Classical Heisenberg spins on the ABC-stacked triangular lattice, with J₁, J₂ and J₄

The infinite ABC-stacked triangular lattice consists of the integer points (x, y, z) with x − y ≡ z mod 3, with metric R² = x² + xy + y² + 4z². Each site has a classical unit vector S in three dimensions, and H = Σ J Sᵢ·Sⱼ, counting each pair once, with couplings labelled by symmetry class.

class | R² | example | pairs per site
1 | 3 | (0,0,0) to (1,1,0) | 3
2 | 5 | (0,0,0) to (1,0,1) | 3
4 | 9 | (0,0,0) to (3,0,0) | 3

Bound the ground-state energy per site, E₀, for (J₁, J₂, J₄) = (12, −3, 5), (−20, −2, 7), (10, 7, 7) and (4, −3, −2).

Decimal bounds are rounded outwards (lower ones down, upper ones up). Gaps come from the printed bounds.

The Luttinger–Tisza method relaxes |S| = 1 on every site to ⟨|S|²⟩ = 1 on average. The energy is then a quadratic form in Fourier modes, so E₀ ≥ min λ(k), where λ is Λ = ½ Σ J e^(ik·r), summed over the separations r. Here k·r = ux + vy + wz.
Λ = J₁(cos(2u−v) + cos(u+v) + cos(u−2v)) + J₂(cos(u+w) + cos(u−v−w) + cos(v−w)) + J₄(cos 3u + cos(3u−3v) + cos 3v)

Symmetric points of the zone give:
k₁ = (0°, 0°, 0°): 3J₁ + 3J₂ + 3J₄
k₂ = (0°, 0°, 180°): 3J₁ − 3J₂ + 3J₄
k₃ = (−60°, 60°, 60°): J₂ − J₁ − J₄
k₄ = (60°, −60°, 120°): −J₁ − J₂ − J₄

For (12, −3, 5), in terms of each class's mean C = ⟨Sᵢ·Sⱼ⟩, the energy per site is E = 36C₁ − 9C₂ + 15C₄ ≥ −60. A squared sum of the spins a, b, c, … of a cluster is never negative, and averaging it over the cluster's symmetry images constrains these means. Brackets give the classes of its pairs. Elaborate squares can do better than simple ones, but are listed only where they match the best bound from λ.
On the centred triangle a (0,0,0), b (3,0,0), c (1,1,0), d (0,3,0) [ac, bc, cd in class 1; ab, ad, bd in 4], ⟨|a + b + c + d|²⟩ = 4 + 6C₁ + 6C₄, so L₁ = 2 + 3C₁ + 3C₄ ≥ 0.
On the tetrahedron a (2,−1,0), b (0,0,0), c (1,1,0), d (1,0,1) [ab, ac, bc in 1; ad, bd, cd in 2], ⟨|a + b + c − d|²⟩ = 4 + 6C₁ − 6C₂, so L₂ = 2 + 3C₁ − 3C₂ ≥ 0.
On the rhombus a (2,−1,0), b (0,0,0), c (3,0,0), d (1,1,0) [ab, ac, ad, bd, cd in 1; bc in 4], ⟨|a + b + c + d|²⟩ = 4 + 10C₁ + 2C₄, so L₃ = 2 + 5C₁ + C₄ ≥ 0. So E + 20 = 4L₁ + 3L₂ + 3L₃ ≥ 0.
In floating point, λ = 42, 60, −20, −14 at the symmetric points. The least found is −20, at k₃.
Collinear spins at azimuth k·r on the site at r, with k = (−60°, 60°, 60°), all at polar angle 90° (as whenever none is given), have C = (−1/3, 1/3, −1/3) and E = −20. So E₀ = −20. Relative to the size of the upper bound, the gaps were 200% (bonds) and 0 (squares). The lower bound used only ⟨|S|²⟩ = 1, so it holds for every mode. The uniform mode has eigenvalue 42, so at magnetization M, E ≥ −20 + 62M², and a field h ≥ 124, which adds −hM, saturates the spins.

For (−20, −2, 7), E = −60C₁ − 6C₂ + 21C₄ ≥ −87.
On the sites of L₃, ⟨|a − b − c + d|²⟩ = 4 − 6C₁ + 2C₄, so L₄ = 2 − 3C₁ + C₄ ≥ 0.
On (0,0,0), (1,1,0), (1,0,1) [ab in 1; ac, bc in 2], ⟨|a + b − 2c|²⟩ = 6 + 2C₁ − 8C₂, so L₅ = 3 + C₁ − 4C₂ ≥ 0.
On the sites of L₁, L₆ = ⟨|a + b − 2c + d|²⟩ = 7 − 12C₁ + 6C₄ ≥ 0. So E + 181/4 = (39/2)L₄ + (3/2)L₅ + (1/4)L₆ ≥ 0.
Here λ = −45, −33, 11, 15 at the symmetric points. The least found is −45.0079, at k = (8.3°, 4.2°, 0°). A grid of N steps along each reciprocal period misses at most B(2π/N)²/8, where B sums bounds on Λ's second derivatives in those phases. With B = 174, the grids N = 8, 64, 4096 (refined only where needed, in interval arithmetic) have the least λ = −45, −45.0067, −45.0079, and so prove E₀ ≥ −58.5, −45.22, −45.0080, in 2 s.
Coplanar spins with k = (8.3°, 4.2°, 0°) have C = (0.984322, 0.994760, 0.953335) and E ≤ −45.0078. So −45.0080 ≤ E₀ ≤ −45.0078. The gaps were 93% (bonds), 0.54% (squares) and 0.00044% (Luttinger–Tisza, all from the grid and rounding).

For (10, 7, 7), E = 30C₁ + 21C₂ + 21C₄ ≥ −72.
On the sites of L₂, ⟨|a + b + c + d|²⟩ = 4 + 6C₁ + 6C₂, so L₇ = 2 + 3C₁ + 3C₂ ≥ 0.
On (0,0,0), (3,0,0), (0,3,0) [all pairs in class 4], ⟨|a + b + c|²⟩ = 3 + 6C₄, so L₈ = 1 + 2C₄ ≥ 0. So E + 26 = 3L₁ + 7L₇ + 6L₈ ≥ 0.
Here λ = 72, 30, −10, −24 at the symmetric points. The least found is −24.6485, at k = (48.7°, −48.7°, 156.9°). With B = 159, the grids N = 8, 64, 8192 have the least λ = −24, −24.6383, −24.64846, and so prove E₀ ≥ −36.3, −24.83, −24.6485, in 0.1 s.
Coplanar spins with k = (48.7°, −48.7°, 156.9°) have C = (−0.220008, −0.432042, −0.427395) and E ≤ −24.6484. So −24.6485 ≤ E₀ ≤ −24.6484. The gaps were 192% (bonds), 5.5% (squares) and 0.00041% (Luttinger–Tisza, all from the grid and rounding).

For (4, −3, −2), E = 12C₁ − 9C₂ − 6C₄ ≥ −27.
On (2,−1,0), (0,0,0), (1,1,0) [all pairs in class 1], ⟨|a + b + c|²⟩ = 3 + 6C₁, so L₉ = 1 + 2C₁ ≥ 0. So E + 27/2 = 3L₂ + (3/2)L₉ + 6(1 − C₄) ≥ 0.
Here λ = −3, 15, −5, 1 at the symmetric points. A numerical search suggests the line k = (q, 0, 0). Along it, with t = cos q, λ = −16t³ + 8t² + 14t − 9, which is least at t = −0.3985. The least found is −12.2961, at k = (113.5°, 0°, 0°). With B = 55, the grids N = 8, 64, 8192 have the least λ = −11.7279, −12.2893, −12.29606, and so prove E₀ ≥ −16.0, −12.356, −12.2961, in 0.2 s.
Coplanar spins with k = (113.5°, 0°, 0°) have C = (−0.493165, 0.067501, 0.961761) and E ≤ −12.2960. So −12.2961 ≤ E₀ ≤ −12.2960. The gaps were 120% (bonds), 9.8% (squares) and 0.00081% (Luttinger–Tisza, all from the grid and rounding).